Is the CCSD density matrix that of any state? HNSi with Si–N–H at 90°, (10e, 9o)

The model geometry is linear, with these bond lengths in Å: Si–N 1.56; N–H 1.01. From there the angle Si–N–H is set to 90°. H is the Coulomb Hamiltonian of 10 electrons in the 9 natural orbitals of a ¹A′ CASSCF/cc-pVDZ solution, with 6 inner orbitals (5 a′, 1 a″) kept full. This finite model is defined by its integrals in double precision, and its lower bounds say nothing about the continuum.

Orbitals (Cs labels; main atomic weights):
1 (a′): on Si; Si 3s 83%, Si 3p 12%
2 (a′): σ(Si–N, N–H); N 2s 61%, Si 3p 19%
3 (a′): σ(Si–N, N–H); N 2p 71%, Si 3p 14%
4 (a′): in-plane π(Si–N); N 2p 66%, N 2s 12%
5 (a″): π(Si–N); N 2p 66%, Si 3p 32%
6 (a″): π*(Si–N); Si 3p 56%, N 2p 32%, non-valence 12%
7 (a′): in-plane π*(Si–N); Si 3p 44%, N 2p 21%, non-valence 31%
8 (a′): σ*(Si–N, N–H); Si 3p 26%, N 2p 26%, H 1s 20%, non-valence 16%
9 (a′): σ*(Si–N, N–H); H 1s 31%, Si 3p 23%, N 2s 20%, non-valence 16%

The determinant Φ with occupations |222220000⟩ lies at −343.8937 hartree. E is H's lowest singlet eigenvalue, in millihartree (mEh) from there, and −E will be called the correlation energy. Which positivity conditions do the CCSD moments break, and does that take the CCSD energy below E?

Energy bounds are rounded outwards (lower ones down, upper ones up), and the Hartree–Fock, MP2, CCSD and CCSD(T) energies towards E. The bounds' gaps, and the percentages that follow, come from the printed numbers.

⟨H⟩ is linear in the one- and two-electron density matrices (the moments), so its minimum under conditions that every state obeys is a lower bound, here certified in interval arithmetic. The minimizing moments are called the optimum. With annihilators a, occupations n = a†a and their total N, ⟨B†B⟩ ≥ 0 for any linear combination B of monomials aa (D), a†a† (Q) or a†a (G). For aaa (T1) or a†aa (T2), the three-electron terms cancel in ⟨B†B + BB†⟩ ≥ 0. The moments are spin-invariant, and obey the sum rules ⟨X(N − 10)⟩ = ⟨XS_z⟩ = 0 for X = 1 or a†a.

Full CI (2,744 ¹A′ functions) gives a state Ψ with the leading weights |222220000⟩ 0.936, |222202000⟩ 0.013, |222111100⟩ 0.0091, |221211010⟩ 0.0073, |221120110⟩ 0.0055, |222020200⟩ 0.0053. Ψ proves E ≤ −130.939 and is numerically exact, so a lower bound's gap to that is its own slack. MP2, CCSD (iterated from the CISD amplitudes) and CCSD(T) are floating-point values for the same H, on the restricted Hartree–Fock solution that Φ relaxes to. Its HOMO–LUMO gap is 0.74 hartree. In mEh from Φ, it lies at −0.669, MP2 at −130.885, CCSD at −129.228 and CCSD(T) at −129.888.

The CCSD moments are symmetrized matrix elements between its left (Λ) and right states. They obey the sum rules and give its energy, but since the two states differ, squares need not be positive. Like the optima, they are uncertified. In this selection, n with no arrow counts both spins, and S is an orbital's spin.
rounded mean of | Ψ | CCSD | DQG+T1+T2 | DQG
n₁ | 1.997 | 1.998 | 1.997 | 1.993
n₂ | 1.984 | 1.984 | 1.983 | 1.978
n₃ | 1.973 | 1.974 | 1.973 | 1.968
n₄ | 1.966 | 1.968 | 1.965 | 1.961
n₅ | 1.947 | 1.950 | 1.947 | 1.938
n₆ | 0.055 | 0.053 | 0.056 | 0.068
n₇ | 0.033 | 0.031 | 0.034 | 0.038
n₈ | 0.027 | 0.026 | 0.027 | 0.031
n₉ | 0.018 | 0.017 | 0.018 | 0.024
a†₆↑a†₆↓a₅↓a₅↑ | −0.118 | −0.116 | −0.118 | −0.124
a†₇↑a†₇↓a₄↓a₄↑ | −0.075 | −0.074 | −0.076 | −0.081
a†₈↑a†₈↓a₃↓a₃↑ | −0.058 | −0.057 | −0.059 | −0.059
S₅·S₆ | −0.013 | −0.013 | −0.013 | −0.012
S₄·S₇ | −0.012 | −0.012 | −0.012 | −0.012

An eigenvalue is the least value of a condition's mean square over B with coefficients of norm 1. For the CCSD moments:
condition | eigenvalue | its operator B
D | −0.00015 | 0.70 a₇↓a₆↑ − 0.70 a₇↑a₆↓ + …
Q | −0.00018 | 0.96 a†₅↑a†₅↓ − 0.22 a†₄↑a†₄↓ − 0.13 a†₃↑a†₃↓ + 0.11 a†₆↑a†₆↓ + …
G | −0.00015 | 0.77 a†₅↑a₆↓ − 0.56 a†₄↑a₇↓ − 0.25 a†₃↑a₈↓ − 0.10 a†₂↑a₉↓ + …
T1 | −0.00003 | 0.76 a₆↓a₆↑a₁↑ − 0.41 a₇↓a₇↑a₁↑ + 0.18 a₉↓a₆↑a₅↑ + 0.14 a₉↓a₉↑a₂↑ − 0.14 a₉↓a₇↑a₁↑ + …
T2 | −0.00015 | 0.34 n₅↑a₆↑ − 0.31 n₆↓a₆↑ − 0.25 a†₄↑a₇↑a₅↑ − 0.23 n₇↑a₆↑ − 0.22 a†₃↑a₈↑a₅↑ + …

CCSD violates D, for example on orbitals 3 [σ(Si–N, N–H)], 4 [in-plane π(Si–N)], 7 [in-plane π*(Si–N)] and 8 [σ*(Si–N, N–H)]. Take B₁ = a₄↑a₃↑ and B₂ = a₈↑a₇↑.
rounded mean of | Ψ | CCSD
B₁†B₁ = n₃↑n₄↑ | 0.97099 | 0.97194
B₂†B₂ = n₇↑n₈↑ | 0.00144 | 0.00100
B₁†B₂ = a†₃↑a†₄↑a₈↑a₇↑ | 0.03268 | 0.03198
In the last column the cross term's size exceeds the Cauchy–Schwarz limit √(0.97194×0.00100) = 0.03118. For B = B₁ − 27B₂, ⟨B†B⟩ = 0.97194 + 729×0.00100 − 54×0.03198 = −0.02598, against 0.25603 in Ψ.

CCSD violates Q, for example on orbitals 4 [in-plane π(Si–N)], 5 [π(Si–N)], 6 [π*(Si–N)] and 7 [in-plane π*(Si–N)]. Take B₁ = a†₆↑a†₇↑ and B₂ = a†₄↑a†₅↑.
rounded mean of | Ψ | CCSD
B₁†B₁ = (1−n₆↑)(1−n₇↑) = 1 − n₆↑ − n₇↑ + n₆↑n₇↑ | 0.95814 | 0.95939
B₂†B₂ = (1−n₄↑)(1−n₅↑) = 1 − n₄↑ − n₅↑ + n₄↑n₅↑ | 0.00213 | 0.00130
B₁†B₂ = a₇↑a₆↑a†₄↑a†₅↑ = a†₄↑a†₅↑a₇↑a₆↑ | 0.03774 | 0.03626
In the last column the cross term's size exceeds the Cauchy–Schwarz limit √(0.95939×0.00130) = 0.03532. For B = B₁ − 24B₂, ⟨B†B⟩ = 0.95939 + 576×0.00130 − 48×0.03626 = −0.03229, against 0.37350 in Ψ.

CCSD violates G, for example on orbitals 4 [in-plane π(Si–N)], 5 [π(Si–N)], 6 [π*(Si–N)] and 7 [in-plane π*(Si–N)]. Take B₁ = a†₇↑a₅↓, B₂ = a†₆↑a₄↓ and B₃ = a†₅↑a₇↓.
rounded mean of | Ψ | CCSD
B₁†B₁ = n₅↓(1−n₇↑) = n₅↓ − n₅↓n₇↑ | 0.96122 | 0.96232
B₂†B₂ = n₄↓(1−n₆↑) = n₄↓ − n₄↓n₆↑ | 0.95984 | 0.96107
B₃†B₃ = (1−n₅↑)n₇↓ = n₇↓ − n₅↑n₇↓ | 0.00394 | 0.00312
B₁†B₂ = a†₅↓a₇↑a†₆↑a₄↓ = −a†₅↓a†₆↑a₇↑a₄↓ | 0.00133 | 0.00137
B₁†B₃ = a†₅↓a₇↑a†₅↑a₇↓ = −a†₅↑a†₅↓a₇↓a₇↑ | 0.00789 | 0.00814
B₂†B₃ = a†₄↓a₆↑a†₅↑a₇↓ = a†₄↓a†₅↑a₇↓a₆↑ | 0.05635 | 0.05481
For B = B₁ + 5B₂ − 82B₃, the last column gives ⟨B†B⟩ = 0.96232 + 25×0.96107 + 6724×0.00312 + 10×0.00137 − 164×0.00814 − 820×0.05481 = −0.29751, against 3.96212 in Ψ.

The lower bounds L are:
conditions | L | gap over −E | seconds
DQ | −1034.213 | 690% | 1.5
DQG | −147.797 | 13% | 1.9
DQG+T1 | −137.747 | 5.2% | 4.2
DQG+T1+T2 | −131.568 | 0.48% | 33
Each comes with an identity ⟨H⟩ − L = a sum of squares, which holds for any moments that obey the sum rules. Split by condition, the certificates found give, in mEh:
certificate | moments | D | Q | G | T1 | T2 | rounding | ⟨H⟩ − L
DQ | Ψ | 366.747 | 536.527 | – | – | – | 0.000 | 903.274
DQ | CCSD | 367.380 | 537.605 | – | – | – | 0.000 | 904.985
DQG | Ψ | 1.015 | 3.633 | 12.210 | – | – | 0.000 | 16.858
DQG | CCSD | 0.965 | 3.684 | 13.919 | – | – | 0.001 | 18.569
DQG+T1 | Ψ | 0.127 | 0.444 | 2.375 | 3.862 | – | 0.000 | 6.808
DQG+T1 | CCSD | 0.096 | 0.406 | 4.618 | 3.399 | – | 0.000 | 8.519
DQG+T1+T2 | Ψ | 0.003 | 0.008 | 0.192 | 0.000 | 0.425 | 0.001 | 0.629
DQG+T1+T2 | CCSD | 0.000 | 0.012 | 1.123 | 0.000 | 1.205 | 0.000 | 2.340

CCSD is at least 1.711 mEh above E (about 1.3% of −E), although no state has its moments. CCSD(T) is at least 1.051 mEh above E (about 0.80% of −E). MP2 is at least 0.054 mEh above E (about 0.041% of −E).